NH⁷⁺ at a bond length of 0.8, 3sσ state: a lower bound for an excited state, by cutting at its nodes

An electron moves around two fixed nuclei on the z axis: A, of charge 7, at z = −0.4, and B, of charge 1, at z = 0.4. Its distances are a from A and b from B. In atomic units, without the constant Coulomb energy between A and B,
  H = −∇²/2 + V, with V = −7/a − 1/b.
Use the prolate spheroidal coordinates λ = 5(a + b)/4 and μ = 5(a − b)/4, and let p = λ² − μ², so that λ ≥ 1, −1 ≤ μ ≤ 1 and V = 15μ/p − 20λ/p. The eigenfunctions with angular momentum 0 about the axis can be taken to be a function of λ times a function of μ. E is the energy of the one with two nodes in λ and no nodes in μ, named here by its united-atom limit. Numerically, E ≈ −3.20017 (computed). The task is to prove E ≥ −3.207 without a basis set.

On functions of λ and μ, 0.32p(H + 3.207) acts as the sum of
  L = −(λ² − 1)∂²/∂λ² − 2λ∂/∂λ + 1.02624λ² − 6.4λ and
  M = −(1 − μ²)∂²/∂μ² + 2μ∂/∂μ + 4.8μ − 1.02624μ².
Let F be L's eigenvalue with two nodes, and G be M's with no nodes. If −3.207 is replaced by a higher energy, F + G falls, because p > 0, and it vanishes at E. So the claim is that F + G ≥ 0. Numerically F ≈ 2.8248 and G ≈ −2.8015, so the two lower bounds can afford to lose 0.0233 between them.

To bound an eigenvalue with n nodes, cut the range at any n points. Vanishing there is n conditions, so by the min–max principle the eigenvalue is at least the lowest of the pieces' own lowest eigenvalues, for functions that vanish at the cuts. Nothing is lost if the cuts are at the true nodes. By Barta's inequality, a piece's lowest eigenvalue is at least the infimum of w = Lφ/φ, or Mφ/φ, for any smooth φ that is positive inside it. Take φ to be exp(−S) times a factor that vanishes at the cuts, with separate coefficients in S on each piece. Each round works on one variable, and first tries moving its cuts, if any are free to move. If there are none, or that wins back too little of the loss, it adds a term instead. The terms to try are drawn at random from a short list. They are judged by the total over the pieces, since moving the cuts can share out a gain. Optimized values are only computed. The losses come from the printed numbers, as does the final percentage, which is rounded up.

A hydrogen-like 3s orbital with this energy has its radial nodes at r ≈ 0.250 and 0.934. At that distance from the axis in the midplane, λ = √(1 + 6.25r²), so first cut at λ = 1.2 and 2.5. With only λ in S, some piece has no bound (computed), so include ln(λ) too.
On 1 ≤ λ ≤ 1.2, with φ = (1.2 − λ) exp(−αλ − β ln(λ)),
  w = −β(λ² − 1)/λ² + 2β + (2α − 6.4)λ + 1.02624λ² − 2β(λ² − 1)/(λ(1.2 − λ)) − 2α(λ² − 1)/(1.2 − λ) + 2λ/(1.2 − λ) − (β/λ + α)²(λ² − 1).
The best choice is α ≈ 3.40 and β ≈ −0.865, for which inf w ≈ 9.7.
On 1.2 ≤ λ ≤ 2.5, with φ = (2.5 − λ)(λ − 1.2) exp(−αλ − β ln(λ)),
  w = −β(λ² − 1)/λ² + 2β + (2α − 6.4)λ + 1.02624λ² + 2β(3.7 − 2λ)(λ² − 1)/(λ(2.5 − λ)(λ − 1.2)) − (2 + 7.4λ − 6λ²)/((2.5 − λ)(λ − 1.2)) + 2α(3.7 − 2λ)(λ² − 1)/((2.5 − λ)(λ − 1.2)) − (β/λ + α)²(λ² − 1).
The best choice is α ≈ 0.067 and β ≈ 2.27, for which inf w ≈ 2.3.
On λ ≥ 2.5, with φ = (λ − 2.5) exp(−αλ − β ln(λ)),
  w = −β(λ² − 1)/λ² + 2β + (2α − 6.4)λ + 1.02624λ² + 2β(λ² − 1)/(λ(λ − 2.5)) + 2α(λ² − 1)/(λ − 2.5) − 2λ/(λ − 2.5) − (β/λ + α)²(λ² − 1).
The best choice is α ≈ 1.013 and β ≈ −1.184, for which inf w ≈ −1.0.

μ needs no cut.
On −1 ≤ μ ≤ 1, with φ = exp(−αμ),
  w = −α²(1 − μ²) + (4.8 − 2α)μ − 1.02624μ².
The best choice is α ≈ 1.51, for which inf w ≈ −2.912.

Round 1. The bounds lose 3.8 on F and 0.11 on G, so work on F. The lowest piece is λ ≥ 2.5. A piece's level rises as it shrinks, so adjust the cuts numerically, towards equal bounds. Rounded, the new cuts are at λ = 1.383 and 3.078, and inf w on the pieces is 2.621, 2.622 and 2.627.

Round 2. The bounds lose 0.20 on F and 0.11 on G, so work on F. An attempt to move the cuts gains little. The piece whose bound is furthest below its own computed level is λ ≥ 3.078, where the best S is about 1.013λ − 1.52 ln(λ), for which w is 21.20, 3.82, 2.66, 4.43 and 8.82 at λ = 3.2, 3.8, 5.1, 8.2 and 14.3. Try another term in S:
  term | inf w on each piece
  1/λ | 2.630, 2.625, 3.160
  ln(1 + λ) | 2.630, 2.625, 3.149
  λ² | 2.631, 2.624, 2.627
  1/(1 + λ) | 2.630, 2.625, 3.130
  λ³ | 2.631, 2.624, 2.627
On the unbounded piece, λ² or λ³ would send w to −∞, so neither is ever used there, and the last entry in such a row is just the old bound.
Keep 1/λ, which has the highest total, so that S = αλ + β ln(λ) + γ/λ.

Round 3. The bounds lose 0.20 on F and 0.11 on G, so work on F. The lowest piece is 1.383 ≤ λ ≤ 3.078. A piece's level rises as it shrinks, so adjust the cuts numerically, towards equal bounds. Rounded, the new cuts are at λ = 1.3742 and 3.034, and inf w on the pieces is 2.8154, 2.8136 and 2.8146.

Round 4. The bounds lose 0.011 on F and 0.11 on G, so work on G. The best S is about 1.5μ, for which w is −2.88, −2.84, −2.25, −1.33 and −0.03 at μ = −0.9, −0.5, 0, 0.4 and 0.8. Try another term in S:
  term | inf w
  ln(2 + μ) | −2.853
  ln(1 + μ²) | −2.863
  1/(2 + μ) | −2.863
  μ³ | −2.852
Keep μ³, so that S = αμ + βμ³.

Round 5. The bounds lose 0.011 on F and 0.051 on G, so work on G. The best S is about 1.5892μ − 0.034μ³, for which w is −2.836, −2.850, −2.526, −1.649 and −0.150 at μ = −0.9, −0.5, 0, 0.4 and 0.8. Try another term in S:
  term | inf w
  ln(2 − μ) | −2.8035
  μ⁴ | −2.8289
  1/(2 − μ) | −2.8055
  ln(2 + μ) | −2.8494
  μ⁶ | −2.8357
Keep ln(2 − μ), so that S = αμ + βμ³ + γ ln(2 − μ).

The bounds are now about 2.8136 and −2.8035, whose sum is safely positive. So it is enough to prove F ≥ 2.81 and G ≥ −2.81. On each piece, try subsets of the terms, and keep the fewest that leave room for rounding. Round their coefficients one at a time, optimizing the rest again. With these rounded coefficients, each piece's inequality is one for a polynomial on an interval, and is proved by Bernstein subdivision:
  1 ≤ λ ≤ 1.3742: φ = (1.3742 − λ) exp(−S) with S = 2.28λ − 1.46 ln(λ) − 0.6/λ gives w ≥ 2.81
  1.3742 ≤ λ ≤ 3.034: φ = (3.034 − λ)(λ − 1.3742) exp(−S) with S = 1.006λ − 0.12 ln(λ) − 0.05/λ gives w ≥ 2.81
  λ ≥ 3.034: φ = (λ − 3.034) exp(−S) with S = 0.9706λ − 0.6 ln(λ) + 3.5/λ gives w ≥ 2.81
  −1 ≤ μ ≤ 1: φ = exp(−S) with S = 0.943μ − 1.7 ln(2 − μ) gives w ≥ −2.81
Hence F + G ≥ 0, and E ≥ −3.207, which is within 0.22% of the computed E.